Sharing the field among bonds: the XYZ model in a field on a graph of five sites and five bonds

Each site has a spin ½ with Pauli matrices X, Y, Z, and a string is a product of these. Enclose the lowest eigenvalue E₀ of
  (a) H = −5X₁X₂ − 2Y₁Y₂ − Z₁Z₂ − 4X₂X₃ − Y₂Y₃ − 4X₂X₄ − Y₂Y₄ − 8X₃X₄ − 2Y₃Y₄ − 7X₄X₅ − Y₄Y₅ + Z₄Z₅ − 2Z₁ − 6Z₂ − 6Z₃ − 10Z₄ − 4Z₅
  (b) H = −6X₁X₂ + 2Z₁Z₂ − 3X₂X₃ + Z₂Z₃ − 3X₂X₄ + Z₂Z₄ − 3X₃X₄ + Z₃Z₄ − 6X₄X₅ + 2Z₄Z₅ − 4Z₁ − 8Z₂ − 4Z₃ − 8Z₄ − 4Z₅
  (c) H = −4X₁X₂ + Z₁Z₂ − 2X₂X₃ − Y₂Y₃ + Z₂Z₃ − 3X₂X₄ + 2Z₂Z₄ − 2X₃X₄ − Y₃Y₄ + Z₃Z₄ − 4X₄X₅ + Z₄Z₅ − 8Z₁ − 4Z₂ − 4Z₃ − 4Z₄ − 8Z₅
  (d) H = −2X₁X₂ + Y₁Y₂ + 2Z₁Z₂ − 7X₂X₃ − Y₂Y₃ + Z₂Z₃ − 6X₂X₄ + 2Z₂Z₄ − 7X₃X₄ − Y₃Y₄ + Z₃Z₄ − 2X₄X₅ + Y₄Y₅ + 2Z₄Z₅ − 2Z₁ − 10Z₂ − 8Z₃ − 10Z₄ − 2Z₅

Bounds are rounded outwards (lower ones down, upper ones up). Percentages come from the rounded numbers as printed.

(a) Giving each term its own lowest eigenvalue, E₀ ≥ −65. On one bond, ZZ = q = ±1 is conserved, so YY = −qXX and the second Z is q times the first. That leaves two anticommuting strings, so xXX + yYY + zZZ with fields −b and −b′ has the lowest level qz − √((x − qy)² + (b + qb′)²), listed below for q = 1 and then −1. Each site's field may be divided among its bonds so as to raise the total. Split H into the left sides of
  −5X₁X₂ − 2Y₁Y₂ − Z₁Z₂ − 2Z₁ − 2Z₂ ≥ min(−1 − √(3² + 4²), 1 − √(7² + 0²)) = −6
  −4X₂X₃ − Y₂Y₃ − 2Z₂ − 2Z₃ ≥ min(−√(3² + 4²), −√(5² + 0²)) = −5
  −4X₂X₄ − Y₂Y₄ − 2Z₂ − 2Z₄ ≥ −5
  −8X₃X₄ − 2Y₃Y₄ − 4Z₃ − 4Z₄ ≥ min(−√(6² + 8²), −√(10² + 0²)) = −10
  −7X₄X₅ − Y₄Y₅ + Z₄Z₅ − 4Z₄ − 4Z₅ ≥ min(1 − √(6² + 8²), −1 − √(8² + 0²)) = −9
So E₀ ≥ −35.

Both values of q tie on every bond, as these fields are tuned to make a product state exact. With ⟨Z⟩ = 1/2 and ⟨X⟩ = √3/2 on every site, ⟨H⟩ = −28·(3/4) − 28·(1/2) = −35. The bounds meet, so E₀ = −35.

(b) Term by term, E₀ ≥ −56. Split H into the left sides of
  −6X₁X₂ + 2Z₁Z₂ − 4Z₁ − 4Z₂ ≥ min(2 − √(6² + 8²), −2 − √(6² + 0²)) = −8
  −3X₂X₃ + Z₂Z₃ − 2Z₂ − 2Z₃ ≥ min(1 − √(3² + 4²), −1 − √(3² + 0²)) = −4
  −3X₂X₄ + Z₂Z₄ − 2Z₂ − 2Z₄ ≥ −4
  −3X₃X₄ + Z₃Z₄ − 2Z₃ − 2Z₄ ≥ −4
  −6X₄X₅ + 2Z₄Z₅ − 4Z₄ − 4Z₅ ≥ −8
So E₀ ≥ −28.

With ⟨Z⟩ = 1/2 and ⟨X⟩ = √3/2 on every site, ⟨H⟩ = −21·(3/4) + 7·(1/4) − 28·(1/2) = −28. The bounds meet, so E₀ = −28.

(c) Term by term, E₀ ≥ −51. Split H into the left sides of
  −4X₁X₂ + Z₁Z₂ − 8Z₁ − Z₂ ≥ min(1 − √(4² + 9²), −1 − √(4² + 7²)) = −1 − √65
  −2X₂X₃ − Y₂Y₃ + Z₂Z₃ − 2Z₂ − (5/2)Z₃ ≥ min(1 − √(1² + (9/2)²), −1 − √(3² + (1/2)²)) = −1 − √37/2
  −3X₂X₄ + 2Z₂Z₄ − Z₂ − (3/2)Z₄ ≥ min(2 − √(3² + (5/2)²), −2 − √(3² + (1/2)²)) = −2 − √37/2
  −2X₃X₄ − Y₃Y₄ + Z₃Z₄ − (3/2)Z₃ − (3/2)Z₄ ≥ min(1 − √(1² + 3²), −1 − √(3² + 0²)) = −4
  −4X₄X₅ + Z₄Z₅ − Z₄ − 8Z₅ ≥ −1 − √65
So E₀ ≥ −9 − √37 − 2√65 ≥ −31.2073.

For an upper bound, take these blocks side by side (unnormalized, with Z = 1 on ↑):
  4|↑⟩ − |↓⟩ on site 1, with ⟨X₁⟩ = −8/17, ⟨Z₁⟩ = 15/17
  2|↑↑⟩ − 2|↑↓⟩ − 2|↓↑⟩ + |↓↓⟩ on sites 2 and 4, with ⟨X₂⟩ = ⟨X₄⟩ = −12/13, ⟨Y₂⟩ = ⟨Y₄⟩ = 0, ⟨Z₂⟩ = ⟨Z₄⟩ = 3/13, ⟨X₂X₄⟩ = 12/13, ⟨Z₂Z₄⟩ = −3/13
  2|↑⟩ − |↓⟩ on site 3, with ⟨X₃⟩ = −4/5, ⟨Y₃⟩ = 0, ⟨Z₃⟩ = 3/5
  4|↑⟩ − |↓⟩ on site 5, with ⟨X₅⟩ = −8/17, ⟨Z₅⟩ = 15/17
A term's mean is the product of its parts' means in the blocks. This gives ⟨H⟩ = −4·(−8/17)·(−12/13) + (15/17)·(3/13) − 2·(−12/13)·(−4/5) + (3/13)·(3/5) − 3·(12/13) + 2·(−3/13) − 2·(−4/5)·(−12/13) + (3/5)·(3/13) − 4·(−12/13)·(−8/17) + (3/13)·(15/17) − 8·(15/17) − 4·(3/13) − 4·(3/5) − 4·(3/13) − 8·(15/17) = −6042/221 ≤ −27.3393.

Hence −31.2073 ≤ E₀ ≤ −27.3393, a gap of 14% of the trial energy's depth below the spectrum's mean (at 0). Numerically (uncertified) E₀ ≈ −28.8215, so the lower bound has 62% of the slack.

(d) Term by term, E₀ ≥ −68. Split H into the left sides of
  −2X₁X₂ + Y₁Y₂ + 2Z₁Z₂ − 2Z₁ − 2Z₂ ≥ min(2 − √(3² + 4²), −2 − √(1² + 0²)) = −3
  −7X₂X₃ − Y₂Y₃ + Z₂Z₃ − 4Z₂ − 4Z₃ ≥ min(1 − √(6² + 8²), −1 − √(8² + 0²)) = −9
  −6X₂X₄ + 2Z₂Z₄ − 4Z₂ − 4Z₄ ≥ min(2 − √(6² + 8²), −2 − √(6² + 0²)) = −8
  −7X₃X₄ − Y₃Y₄ + Z₃Z₄ − 4Z₃ − 4Z₄ ≥ −9
  −2X₄X₅ + Y₄Y₅ + 2Z₄Z₅ − 2Z₄ − 2Z₅ ≥ −3
So E₀ ≥ −32.

With ⟨Z⟩ = 1/2 and ⟨X⟩ = √3/2 on every site, ⟨H⟩ = −24·(3/4) + 8·(1/4) − 32·(1/2) = −32. The bounds meet, so E₀ = −32.